Bounds on CHeH⁷⁺ (line, R = 1.5 bohr) carried over from other molecules

Two electrons move in the continuum around fixed nuclei: He, C and H lie on a line in that order, with spacing R, where R = 1.5. In atomic units Ĥ = h₁ + h₂ + 1/r₁₂, with h = −∇²/2 − 2/r_He − 6/r_C − 1/r_H. Energies omit the nuclear repulsion, 6/1.5 + 12/1.5 + 2/3 ≈ 12.667. The point group is C∞v, of whose rotations about the z axis only multiples of 45° are used to sort the states. How well do certified results for other charges and sizes bound the energy E of its lowest singlet and triplet, with no new integral?

Bounds are rounded outwards (lower ones down, upper ones up), with L/κ and its weighted sum rounded down. Percentages come from the printed numbers.

Let another molecule have the certified lower bound L, and fit on some of these centres when enlarged κ times. Scaling gives κT − ΣZ/r + 1/r₁₂ ≥ L/κ with its charges Z, where T is the kinetic energy. From a library of solved molecules of comparable charge and size, a linear program picks some, with weights w that use no more repulsion than Ĥ has (Σw ≤ 1), and leave a share t = 1 − Σwκ ≥ 0 of T. If charges totalling z are missing once w is rounded down, they and tT are bounded like a hydrogenic atom, which costs z²/t for singlets and 5z²/(8t) for triplets. Then E is at least Σ wL/κ less that cost. Each row names a molecule, its charges and the centres that it is put on, and κ is the first two centres' distance here over that in the molecule (rounded up if irrational). The linear program is run with molecules of up to two and then three centres, and a run is left out if it closes under a tenth of the remaining gap to the direct upper bound below.

singlets of diatomics | L | κ | Z at He | Z at C | Z at H | L/κ | w
CLi⁷⁺ (6, 3) on C, He | −36.416 | 1.5/1.5 = 1 | 3 | 6 | 0 | −36.416 | 2/3
CLi⁷⁺ (6, 3) on C, H | −36.416 | 1.5/1.5 = 1 | 0 | 6 | 3 | −36.416 | 1/3
weighted sum |  | 1 | 2 | 6 | 1 | −36.4160 | 1

No charge is missing, so E ≥ −36.4160. From above, the library's best singlet trial function for this shape, that of CH₂⁶⁺ (1, 6, 1) on He, C, H, with κ = 1, has T ≤ 32.406, 1/r₁₂ ≤ 3.439 and Σ1/r ≥ 1.333 at He/H and 11.375 at C, so E ≤ 32.406 + (3.439 − 3·1.333 − 6·11.375) ≤ −36.404.

triplets of diatomics | L | κ | Z at He | Z at C | Z at H | L/κ | w
CLi⁷⁺ (6, 3) on C, He | −27.979 | 1.5/1.5 = 1 | 3 | 6 | 0 | −27.979 | 2/3
CLi⁷⁺ (6, 3) on C, H | −27.979 | 1.5/1.5 = 1 | 0 | 6 | 3 | −27.979 | 1/3
weighted sum |  | 1 | 2 | 6 | 1 | −27.9790 | 1

No charge is missing, so E ≥ −27.9790.

triplets of up to three centres | L | κ | Z at He | Z at C | Z at H | L/κ | w
BH₂⁵⁺ (1, 5, 1) on He, C, H | −16.775 | 1.5/2 = 0.75 | 1 | 5 | 1 | −22.367 | 0.5
BHe₂⁷⁺ (2, 5, 2) on He, C, H | −20.802 | 1.5/1.5 = 1 | 2 | 5 | 2 | −20.802 | 0.25
FBe¹¹⁺ (9, 4) on C, He | −61.077 | 1.5/1 = 1.5 | 4 | 9 | 0 | −40.718 | 0.25
weighted sum |  | 1 | 2 | 6 | 1 | −26.5635 | 1

No charge is missing, so E ≥ −26.5635. From above, the library's best triplet trial function for this shape, that of CH₂⁶⁺ (1, 6, 1) on He, C, H, with κ = 1, has T ≤ 21.037, 1/r₁₂ ≤ 1.158 and Σ1/r ≥ 1.493 at He/H and 7.223 at C, so E ≤ 21.037 + (1.158 − 3·1.493 − 6·7.223) ≤ −25.622.

Solving this system directly shows the losses. In brackets is each bound's distance from the direct upper bound, relative to the ionization energy (the ion's ground energy, from a separate trial function, less this level's upper bound: −20.000 + 36.407 = 16.407 for ¹Σ⁺, −20.000 + 26.125 = 6.125 for ³Σ⁺):

spin | direct enclosure | direct, without electron repulsion | carried lower bounds | carried upper bound
singlet | [−36.4076131, −36.4076012] | −40.004 (22%) | −36.4160 (0.051%) | −36.404 (0.022%)
triplet | [−26.126253, −26.125352] | −27.161 (17%) | −27.9790 (30%), −26.5635 (7.2%) | −25.622 (8.2%)

The carried bounds alone put the triplet at least 9.8405 above the singlet.